The order of the low levels of Li₂H₂⁶⁺ (75° rhombus, R = 1.25 bohr)

Two electrons move in the continuum around fixed nuclei: Li(1), H(1), Li(2) and H(2) go round a rhombus of side R, whose angle at Li(1) is 75°, where R = 1.25. In atomic units Ĥ = h₁ + h₂ + 1/r₁₂, with h = −∇²/2 − 3/r_Li(1) − 1/r_H(1) − 3/r_Li(2) − 1/r_H(2). Energies omit the nuclear repulsion, 4·3/1.25 + 1/1.5219 + 9/1.9834 ≈ 14.795. The point group is D2h, with Li(1) at (0.99, 0, 0), H(1) at (0, 0.76, 0), Li(2) at (−0.99, 0, 0) and H(2) at (0, −0.76, 0). Levels are numbered 1¹Ag, 2¹Ag, … in each sector. How much of their order can be proved?

Bounds are rounded outwards (lower ones down, upper ones up). Gaps come from the printed numbers.

The states of h below −2.05 are counted by the eigenvalues above 1 of its Birman–Schwinger kernel. Expanding that in 1540 Sturmians, with a bound on the rest, shows that eigenvalue number 18 is at most 0.969, so there are only 17: 5×ag + 3×b₃u + 3×b₂u + 3×b₁u + b₁g + b₂g + b₃g. Gaussian orbitals |i⟩ approximate those, and 3×ag + b₁g + b₂g + 2×b₃u + b₃g + 2×b₁u + b₂u more allow for correlation. Bounds on their residuals prove h ≥ Σ eᵢ|i⟩⟨i| − 2.05(1 − P), where P projects on all 28. These are the main ones used below, with their radius about the centre of charge, their mean inverse distance from each kind of centre (which shows where they sit) and their e:

orbital | √⟨r²⟩ | ⟨1/r_Li(1)⟩ | ⟨1/r_H(1)⟩ | e
1ag | 1.03 | 1.64 | 0.91 | −7.871
1b₃u | 1.10 | 1.81 | 0.81 | −7.533
2ag | 1.08 | 1.13 | 1.13 | −4.912
1b₂u | 1.21 | 0.77 | 1.18 | −4.700
1b₁u | 1.3 | 0.76 | 0.78 | −4.153
3ag | 1.9 | 0.66 | 0.64 | −3.388
1b₁g | 1.6 | 0.76 | 0.71 | −3.374
2b₃u | 2.2 | 0.68 | 0.51 | −3.029

Without repulsion a configuration has its bare energy, the sum of its e. A state with an electron outside P is only known to lie above −7.871 − 2.05 = −9.921, a ceiling on every bound from these orbitals. Bazley's projection restores part of the repulsion: by Cauchy–Schwarz, 1/r₁₂ is at least the operator that is (Q r₁₂ Q)⁻¹ on a set Q of configurations and 0 elsewhere, so that replacement lowers every level. Here Q holds all 784 products, and the true Ĥ in the same space gives upper bounds (22 s). Each gap is relative to the level's distance below the one-electron ion at −7.868.

level | leading configuration (uncertified) | its bare energy | lower | upper | gap
1¹Ag | (1ag)² 76% | −7.871 − 7.871 = −15.742 | −14.952 | −14.933 | 0.27%
1³B₃u | 1ag 1b₃u over 99% | −7.871 − 7.533 = −15.404 | −14.848 | −14.838 | 0.14%
1¹B₃u | 1ag 1b₃u 96% | −7.871 − 7.533 = −15.404 | −13.884 | −13.735 | 2.5%
2¹Ag | (1b₃u)² 72% | −7.533 − 7.533 = −15.066 | −13.766 | −13.626 | 2.4%
1³Ag | 1ag 2ag 99% | −7.871 − 4.912 = −12.783 | −12.012 | −11.990 | 0.53%
1³B₂u | 1ag 1b₂u 98% | −7.871 − 4.700 = −12.571 | −11.884 | −11.859 | 0.63%
1¹B₂u | 1ag 1b₂u 97% | −7.871 − 4.700 = −12.571 | −11.794 | −11.741 | 1.4%
3¹Ag | 1ag 2ag 93% | −7.871 − 4.912 = −12.783 | −11.776 | −11.672 | 2.7%
2³B₃u | 1b₃u 2ag 99% | −7.533 − 4.912 = −12.445 | −11.699 | −11.679 | 0.52%
1³B₁g | 1b₃u 1b₂u 97% | −7.533 − 4.700 = −12.233 | −11.542 | −11.517 | 0.69%
1¹B₁g | 1b₃u 1b₂u 94% | −7.533 − 4.700 = −12.233 | −11.533 | −11.501 | 0.88%
2¹B₃u | 1b₃u 2ag 93% | −7.533 − 4.912 = −12.445 | −11.473 | −11.371 | 2.9%
1³B₁u | 1ag 1b₁u 97% | −7.871 − 4.153 = −12.024 | −11.360 | −11.346 | 0.40%
1¹B₁u | 1ag 1b₁u 95% | −7.871 − 4.153 = −12.024 | −11.287 | −11.262 | 0.74%
1³B₂g | 1b₃u 1b₁u 93% | −7.533 − 4.153 = −11.686 | −11.032 | −11.020 | 0.38%
1¹B₂g | 1b₃u 1b₁u 87% | −7.533 − 4.153 = −11.686 | −11.031 | −11.016 | 0.48%
2³Ag | 1ag 3ag 95% | −7.871 − 3.388 = −11.259 | −10.728 | −10.713 | 0.53%
4¹Ag | 1ag 3ag 91% | −7.871 − 3.388 = −11.259 | −10.686 | −10.660 | 0.93%
2³B₁g | 1ag 1b₁g 96% | −7.871 − 3.374 = −11.245 | −10.604 | −10.574 | 1.1%
2¹B₁g | 1ag 1b₁g 92% | −7.871 − 3.374 = −11.245 | −10.542 | −10.478 | 2.5%
3¹B₃u | 1ag 2b₃u 50% | −7.871 − 3.029 = −10.900 | −10.506 | −10.497 | 0.34%
3³B₃u | 1ag 2b₃u 53% | −7.871 − 3.029 = −10.900 | −10.491 | −10.481 | 0.38%

The same calculation puts every other level at −10.463 or above, so exactly 12·1 + 10·3 = 42 states lie lower, counting each level's spin and spatial degeneracy. The proved order is 1¹Ag < 1³B₃u < {1¹B₃u, 2¹Ag} < 1³Ag < 1³B₂u < {1¹B₂u, 3¹Ag, 2³B₃u} < {1³B₁g, 1¹B₁g} < 2¹B₃u < 1³B₁u < 1¹B₁u < {1³B₂g, 1¹B₂g} < 2³Ag < 4¹Ag < 2³B₁g < {2¹B₁g, 3¹B₃u, 3³B₃u}, with chains of overlapping enclosures in braces. Within braces, 1¹B₂u lies below 2³B₃u; 3¹B₃u lies below 3³B₃u. Repulsion puts 1¹B₁g below 2¹B₃u, although 1b₃u 1b₂u starts 0.212 above 1b₃u 2ag.

Separate Temple–Lehmann bounds with correlated Gaussians narrow 1¹Ag to [−14.934682, −14.934653], 1³B₃u to [−14.8389141, −14.8388927], 1¹B₃u to [−13.7474514, −13.7474347] and 2¹Ag to [−13.637116, −13.637040]. That sharpens the order to 1¹Ag < 1³B₃u < 1¹B₃u < 2¹Ag < 1³Ag < 1³B₂u < {1¹B₂u, 3¹Ag, 2³B₃u} < {1³B₁g, 1¹B₁g} < 2¹B₃u < 1³B₁u < 1¹B₁u < {1³B₂g, 1¹B₂g} < 2³Ag < 4¹Ag < 2³B₁g < {2¹B₁g, 3¹B₃u, 3³B₃u}. Within braces, 1¹B₂u lies below 2³B₃u; 3¹B₃u lies below 3³B₃u.

Where one configuration makes up at least half of both a triplet and a singlet of the same symmetry, the best of these enclosures test Hund's rule. The means are those of the pure configuration in each spin:

configuration | levels | ⟨r₁₂⟩ | ⟨1/r₁₂⟩ | singlet − triplet | lower level
1ag 1b₃u | 1³B₃u, 1¹B₃u | 1.90, 0.755 | 0.566, 1.81 | [1.0914413, 1.0914794] | triplet
1ag 2ag | 1³Ag, 3¹Ag | 1.41, 1.32 | 0.810, 1.13 | [0.214, 0.340] | triplet
1ag 1b₂u | 1³B₂u, 1¹B₂u | 1.56, 1.41 | 0.733, 0.889 | [0.065, 0.143] | triplet
1b₃u 2ag | 2³B₃u, 2¹B₃u | 1.54, 1.28 | 0.779, 1.10 | [0.206, 0.328] | triplet
1b₃u 1b₂u | 1³B₁g, 1¹B₁g | 1.55, 1.53 | 0.741, 0.799 | [−0.016, 0.041] | undecided
1ag 1b₁u | 1³B₁u, 1¹B₁u | 1.64, 1.51 | 0.709, 0.838 | [0.059, 0.098] | triplet
1b₃u 1b₁u | 1³B₂g, 1¹B₂g | 1.63, 1.61 | 0.715, 0.781 | [−0.011, 0.016] | undecided
1ag 3ag | 2³Ag, 4¹Ag | 2.02, 1.98 | 0.585, 0.678 | [0.027, 0.068] | triplet
1ag 1b₁g | 2³B₁g, 2¹B₁g | 1.78, 1.75 | 0.683, 0.782 | [0.032, 0.126] | triplet
1ag 2b₃u | 3³B₃u, 3¹B₃u | 2.21, 2.19 | 0.558, 0.638 | [−0.025, −0.006] | singlet